The transverse-field Ising model on a polyhedron of 12 triangles and 2 quadrilaterals, at Γ = 0.5

With Pauli matrices on 10 sites, H = C − Γ Σ Xᵢ and C = Σ J ZᵢZⱼ over 22 bonds:
J = 2 on 1–2, 3–6, 5–6, 7–8, 7–10, 8–9, 9–10
J = 1 on 1–3, 1–5, 3–4, 4–5, 4–7, 4–9, 6–7, 6–9
J = −1 on 2–3, 2–4, 2–5, 3–9, 5–7, 6–8, 8–10
Bound the lowest energy E₀.

Bounds are rounded outwards (lower ones down, upper ones up), and the values g(b) are rounded down before they are summed. Errors come from the printed bounds.

C is least, −27, in 2 configurations, such as {2,3,5,7,9} down, which frustrates 2–4. So −27 − 10×0.5 = −32 ≤ E₀ ≤ −27. Give each site half of its bonds' energy, of size at most ½Σ|J|. Xᵢ anticommutes with that, so E₀ ≥ −√(0.5² + 2²) − 3×√(0.5² + 2.5²) − 3×√(0.5² + 3²) − 3×√(0.5² + 3.5²) ≥ −29.441. That ignores frustration. Sharing out only 0.45C, and bounding the rest by C's minimum, E₀ ≥ −0.55×27 − √(0.5² + 0.9²) − 3×√(0.5² + 1.125²) − 3×√(0.5² + 1.35²) − 3×√(0.5² + 1.575²) ≥ −28.850.

No off-diagonal element is positive, so E₀ ≥ min Hψ/ψ over configurations, for any ψ > 0 (Barta). Take ψ = r^(C/2) with r = 0.64. If flipping site i raises C by 2bᵢ, then Hψ/ψ = Σ g(bᵢ) with g(b) = −b/2 − 0.5×0.64ᵇ, which is at least −3.522 at b = 7, −3.035 at 6, −2.554 at 5, −2.084 at 4, −1.632 at 3, −1.205 at 2, −0.82 at 1, −0.5 at 0, −0.282 at −1, −0.221 at −2, −0.408 at −3, −0.981 at −4, −2.157 at −5, −4.276 at −6, −7.869 at −7. The worst configuration at 9 of the 21 values of C:
C | configurations | down spins of the worst | Hψ/ψ
−27 | 2 | {2,3,5,7,9} | 3g(7) + 3g(6) + g(5) + g(4) + 2g(3) ≥ −27.573
−21 | 6 | {3,5,7,9} | 3g(7) + g(6) + 2g(5) + 2g(4) + g(0) + g(−3) ≥ −23.785
−19 | 2 | {1,2,3,5,7,9} | 3g(7) + g(6) + g(5) + 2g(4) + g(3) + g(−1) + g(−4) ≥ −23.218
−13 | 20 | {2,3,5,7} | g(7) + g(6) + g(5) + 2g(4) + g(3) + g(2) + 2g(1) + g(−7) ≥ −25.625
−9 | 30 | {3,5,7,8,9} | 2g(5) + 2g(4) + 3g(3) + g(0) + g(−3) + g(−6) ≥ −19.356
−3 | 112 | {1,4,8} | g(4) + 2g(3) + 3g(2) + 2g(1) + g(−5) + g(−7) ≥ −20.629
1 | 140 | {2,3,5} | 3g(4) + 2g(3) + g(−1) + g(−2) + g(−3) + 2g(−7) ≥ −26.165
5 | 90 | {4,8} | g(3) + g(2) + 2g(1) + 2g(0) + g(−1) + g(−4) + g(−5) + g(−7) ≥ −16.766
17 | 4 | {1,2} | g(0) + 3g(−2) + g(−3) + 5g(−5) ≥ −12.356
The other 12 values of C give at least −23.453, so Barta's bound is E₀ ≥ −27.573.

The eigenvector certifies −27.25573 ≤ E₀ ≤ −27.25572. It has mean X ≈ 0.10, and weight ≈ 0.97 on the 2 minima of C. Optimized Barta and Rayleigh bounds, with sizes counted after symmetry, and errors from that upper end relative to the 0.25572 that it gains below −27:
  log ψ ∝ C (1 parameter): −27.550 (115%) and −27.115 (55%)
  a weight per bond (13 parameters): −27.281 (9.9%) and −27.220 (14%)
  + ZᵢZⱼ at distance 2 (27 parameters): −27.2615 (2.3%) and −27.2506 (2.0%)
  + all ZᵢZⱼ (31 parameters): −27.2604 (1.8%) and −27.2518 (1.5%)
  + any function of each bᵢ (55 parameters, 0.7 s): −27.25584 (0.047%) and −27.25560 (0.047%)
Minimizing ⟨H⟩ subject only to ⟨O†O⟩ ≥ 0 needs no enumeration. It gives −27.301 (18%; 101 moments) with O spanned by 1 and single Paulis, −27.301 (18%; 270 moments) with bond ZZ too and −27.25582 (0.039%; 2002 moments, 3 s) with all bond strings.

The two simple lower bounds at other fields, each retuned, with wC shared out among the sites and the rest bounded by C's minimum:
Γ | w | anticommutation ≥ | r | Barta ≥ | E₀ ≤
0.25 | 0.2 | −27.93 | 0.571 | −27.18 | −27.06
1 | 0.9 | −30.70 | 0.71 | −28.81 | −28.02
3 | 1 | −41.88 | 0.8448 | −39.48 | −36.39
10 | 1 | −104.23 | 0.9494 | −102.80 | −101.18